Delsarte–Yudin bounds for 102 particles on the sphere S⁷ with the inverse-cube repulsion 1/r³

N = 102 classical particles lie on the unit sphere in ℝ⁸, and r is the chord between two. The energy E sums 1/r³ over all 5151 pairs, and E₀ is its minimum.

Bounds are rounded outwards (lower ones down, upper ones up). Gaps come from the printed bounds.

With t = x·y = 1 − r²/2, a pair has f(t) = 1/(2 − 2t)^(3/2). The zonal polynomials of S⁷ are P₁ = t, P₂ = (8t² − 1)/7, P₃ = (10t³ − 3t)/7, P₄ = (40t⁴ − 20t² + 1)/21, P₅ = (56t⁵ − 40t³ + 5t)/21, P₆ = (896t⁶ − 840t⁴ + 180t² − 5)/231, … By the addition theorem, each structure factor S_k = 1 + (1/51) Σ_pairs P_k(t) is a sum of squares. For h = Σ c_k P_k,
E = 5202 c₀ − 51 h(1) + Σ_pairs (f − h) + 51 Σ_(k≥1) c_k S_k,
so E₀ ≥ 5202 c₀ − 51 h(1) if h ≤ f and c₁, c₂, … ≥ 0.

Where should h touch f? The uniform moments are ⟨t^j⟩ = 0, 1/8, 0, 3/80, 0, 1/64, … If S₁ to S_m vanished, a particle's 101 partners would have Σ t^j = 102⟨t^j⟩ − 1 = −1, 47/4, −1, 113/40, −1, 19/32, … up to j = m. Rule m, the Gauss or Radau quadrature for these sums, puts w partners at each root t of a polynomial. As f's derivatives are nonnegative, its Hermite interpolant there is an h ≤ f. Each has c_k ≥ 0, and proves E₀ ≥ 51 Σ w f. The last column is the rule's own 1 + Σ w P_(m+1)(t), which no real configuration can make negative. All entries are calculated from the unrounded t and w.
m | polynomial | t (w) | f(t) | lower bound | S_(m+1)
1 | 101t + 1 | −0.010 (101) | 0.3484 | 1794 | −13
2 | (t + 1)(400t − 43) | −1 (10.71), 0.108 (90.29) | 0.1250, 0.4193 | 1999 | −14
3 | 372t² + 28t − 43 | −0.380 (46.41), 0.304 (54.59) | 0.2182, 0.6095 | 2213.2 | −2.7
4 | (t + 1)(430t² − 30t − 43) | −1 (1.77), −0.283 (53.84), 0.353 (45.39) | 0.1250, 0.2432, 0.6794 | 2251.8 | −1.7
5 | 290t³ + 140t² − 59t − 14 | −0.678 (9.13), −0.187 (52.57), 0.382 (39.3) | 0.1627, 0.2735, 0.7272 | 2266.46 | 1.6
At m = 6, the rule has a root outside (−1, 1). Rule 5 has S₇ = 2.6, S₈ = 0.41, S₉ = 0.022, S₁₀ = 1.3, S₁₁ = 1.3, and nothing negative up to k = 20, so by duality those degrees add nothing.

For an explicit h of degree 5, round the nodes to −0.7, −0.7, −0.2, −0.2, 0.4, 0.4 (doubled where h is tangent). Calculated unrounded and shown to 6 decimals, f's divided differences are
order 0: 0.159508, 0.159508, 0.268957, 0.268957, 0.760726, 0.760726
order 1: 0.140742, 0.218899, 0.336196, 0.819614, 1.901814
order 2: 0.156314, 0.234595, 0.805696, 1.803667
order 3: 0.156562, 0.519183, 1.663284
order 4: 0.329655, 1.040092
order 5: 0.645851
h = 0.159508 + 0.140742(t + 0.7) + 0.156314(t + 0.7)² + 0.156562(t + 0.7)²(t + 0.2) + 0.329655(t + 0.7)²(t + 0.2)² + 0.645851(t + 0.7)²(t + 0.2)²(t − 0.4)
= 0.351362 + 0.510764t + 0.647301t² + 0.988907t³ + 1.233847t⁴ + 0.645851t⁵
= 0.478544 + 0.888168 P₁ + 1.106197 P₂ + 1.01516 P₃ + 0.64777 P₄ + 0.242194 P₅.
Here f − h = (t + 0.7)²(t + 0.2)²(t − 0.4)² f⁽⁶⁾(ξ)/720 ≥ 0, h(1) = 4.378033 and E₀ ≥ 2266.1.

The best of 1000 numerical descents has, numerically, 24 kinds of site, with t from −1 to 0.551. Its verified energy gives 2266.46 ≤ E₀ ≤ 2274.40. Random positions average 2665.0, so the correlation energy (the amount that the upper bound saves) is 390.6. Relative to the correlation energy, the gap is 123% at degree 1, 71% at 2, 16% at 3, 5.8% at 4 and 2.0% at 5.

Of the remaining gap of 7.94, Σ (f − h) supplies 54.0% (all shares are uncertified, and from unrounded values). Here the trial's pairs are assigned to the relaxed optimum's nearest shell in t:
r | partners, relaxed | partners, trial | share of gap
1.112 | 39.3 | 38.41 | 31.5%
1.541 | 52.6 | 53.51 | 14.3%
1.832 | 9.13 | 9.08 | 8.2%
The S_k supply 46.0%. Forbidding P_k at degree 5 adds the last column to the relative gap. A 0 means zero within the solvers' tolerance.
k | c_k | relaxed S_k | trial S_k | share of gap | loss
1 | 0.883 | 0 | 4.5×10⁻⁶ | under 0.1% | 319%
2 | 1.09 | 0 | 0.0018 | 1.3% | 121%
3 | 0.991 | 0 | 0.0085 | 5.4% | 62%
4 | 0.625 | 0 | 0.062 | 25.0% | 14%
5 | 0.238 | 0 | 0.094 | 14.3% | 3.8%

No slack term can exceed the gap, so a ground state has every r ≥ 0.44 (by interval bounds on the last f − h; the trial's least is 0.948) and S₁ ≤ 7.94/(51c₁) ≤ 0.18, or |Σx| ≤ 4.3.